The lowest energy per electron in the attractive Hubbard model on the honeycomb lattice with second-neighbour bonds

Spin-½ electrons move on an infinite two-dimensional lattice with sites A and B in each cell. Each cell's bonds, with the far end's cell offset in brackets, are of two types:
  α (first neighbours): A–B, B–A(1,0), B–A(0,1), with t = 1
  β (second neighbours): A–A(1,0), B–B(1,0), A–A(0,1), B–B(0,1), A–A(1,−1), B–B(1,−1), with t = −0.5
Each site has nine bonds.

  H = −Σ_bonds t T_ij + Σ_sites U d_i,

with T_ij = Σ_σ (c†_iσ c_jσ + h.c.), n_i = n_i↑ + n_i↓ and d_i = n_i↑ n_i↓. Here U = −8. What is the least x = x_c for which H + xN ≥ 0 at every electron number N? Then −x_c is the infimum of the energy per electron.

Bounds are rounded outwards (lower ones down, upper ones up), and Lanczos's values of Δ up. Percentages come from the printed bounds.

A lower bound on x_c. A pair of energy Δ shows that x_c ≥ −Δ/2. At wave vector k the one-electron levels solve ε² − (2 cos k₁ + 2 cos k₂ + 2 cos(k₁ − k₂))ε − 1.5 − cos k₁ − cos k₂ + 0.5 cos 2k₁ + cos(k₁ + k₂) − cos(k₁ − k₂) + 0.5 cos 2k₂ + cos(2k₁ − k₂) + cos(k₁ − 2k₂) + 0.5 cos(2k₁ − 2k₂) = 0. Apply c†_A↑ c†_A↓ + c†_B↑ c†_B↓, summed over the cells R with phase exp(ik·R) at k = (0, 0), to the empty lattice. Lanczos's recursion from this state has the diagonal elements −8, 14/3, 1904/501, ≈4.3910, ≈4.2232 and squared couplings 18, 167/9, ≈16.111, ≈14.707. Numbers marked ≈ are rounded from exact fractions, which the later steps use. Two vectors give Δ = −5/3 − √(361/9 + 18) ≤ −9.2897, and further ones −9.4192, −9.4328 and −9.4341.
A larger basis has every configuration, up to translation, that H reaches in a few steps from a pair within one site. With 128 of them, the lowest Δ is about −9.434 at k = (0, 0), −9.215 at (0, π/2), −8.932 at (0, π), −9.158 at (π/3, −π/3), −8.821 at (2π/3, −2π/3), −9.092 at (2π/3, 2π/3) and −8.954 at (π, π/2). At k = (0, 0) the proved bounds are:
steps | configurations | x_c is at least
1 | 20 | 4.6492
2 | 62 | 4.7139
3 | 128 | 4.7170
4 | 218 | 4.7171
Going on to 818 configurations adds nothing at this precision.
One electron at k = (0, π) has energy at most −2.0000, so x_c ≥ 2, which is no better.

An upper bound. Spread the terms of one cell of H + xN over equivalent places in a cluster operator h, or in several (I, II, …). The whole is then a positive sum of symmetric copies of these, so if the empty state is lowest in each, it is an exact ground state. The table has the least x for which this was proved, with each type of term's total shared equally and with the shares optimized. In equal sharing, each of several clusters counts once for every symmetric copy that it has per cell. All sites are equivalent. Sites are named by position, so B10 is site B of cell (1,0).
row | sites | bonds | equal weights | optimized | excess over 4.7171 | seconds
(a) | A00 B00; A00 A01 | 1α; 1β | 11.220 | 8.325 | 76% | <0.1
(b) | A00 B00 A01 | 2α 1β | 6.956 | 6.096 | 29% | <0.1
(c) | A00 B00 A01 A10 | 3α 3β | 5.292 | 5.292 | 12% | <0.1
(d) | A01 B01 A10 B10 A11 | 4α 4β | 5.697 | 5.500 | 17% | 0.2
(e) | A00 B00 A01 B01 A10 | 4α 4β | 5.466 | 5.223 | 11% | 0.2
(f) | B00 A01 B01 A10 B10 A11 | 6α 6β | 5.350 | 5.350 | 13% | 0.2
(g) | A01 B01 A02 B10 A11 B11 | 5α 6β | 5.369 | 5.111 | 8.4% | 0.3
(h) | A00 B00 A01 B01 A10 B10 A11 | 7α 8β | 5.261 | 5.093 | 8.0% | 2
(i) | A01 B01 A02 B02 B10 A11 B11 | 6α 8β | 5.369 | 5.044 | 6.9% | 2

Row (a), with sites numbered from 1 as listed, has bonds α 12 in I and β 12 in II. At x = 8.33, take
  h on I = −3 T_12 − 8(d_1 + d_2)/2 + 8.328(n_1 + n_2)/2.
  h on II = 3 T_12 − 8(d_1 + d_2)/2 + 8.332(n_1 + n_2)/2.
With 1, 2, … electrons the lowest levels are all positive: about 1.16, 0.003, 5.49, 8.66 on I; 1.17, 0.007, 5.50, 8.66 on II. So x_c ≤ 8.33. The table's 8.325 has a separate certificate, not shown, with less rounded coefficients.

Row (b) has bonds α 12 23, β 13. At x = 6.1, take
  h = −3(T_12 + T_23)/2 + 3 T_13 − 16.474(d_1 + d_3)/2 + 0.474 d_2 + 11.688(n_1 + n_3)/2 + 0.512 n_2.
The levels are all positive: about 0.003, 0.006, 0.10, 0.21, 5.47, 8.40. So x_c ≤ 6.1. The table's 6.096 has a separate certificate.

Row (e) has bonds α 12 23 25 34, β 13 15 24 35. At x = 5.23, take
  h = −1.482(T_12 + T_25)/2 − 1.177 T_23 − 0.341 T_34 + 2.103(T_13 + T_35)/2 + 0.734 T_15 + 0.163 T_24 − 4.642(d_1 + d_5)/2 − 2.663 d_2 − 8.773 d_3 + 0.078 d_4 + 3.375(n_1 + n_5)/2 + 1.918 n_2 + 5.126 n_3 + 0.041 n_4.
The levels are all positive: about 0.003, 0.006, 0.04, 0.09, 0.18, 0.27, 0.47, 0.62, 3.39, 4.92. So x_c ≤ 5.23. The table's 5.223 has a separate certificate.

Row (g) has bonds α 12 23 25 45 56, β 13 15 24 26 35 46. At x = 5.12, take
  h = −1.931(T_12 + T_23 + T_45 + T_56)/4 − 1.069 T_25 + 0.729(T_13 + T_46)/2 + 2.271(T_15 + T_24 + T_26 + T_35)/4 − 4.234(d_1 + d_3 + d_4 + d_6)/4 − 11.766(d_2 + d_5)/2 + 3.192(n_1 + n_3 + n_4 + n_6)/4 + 7.048(n_2 + n_5)/2.
The levels are all positive: about 0.43, 0.006, 0.43, 0.07, 0.49, 0.18, 0.72, 0.44, 1.07, 1.28, 3.43, 4.48. So x_c ≤ 5.12. The table's 5.111 has a separate certificate.

Row (i) is best, and equal weights reach only 5.261. Result: 4.7171 ≤ x_c ≤ 5.044. So no larger complex can lie more than 0.3269 per electron below the best of the trial states. The upper bound comes from row (i), by a separate certificate that is not shown.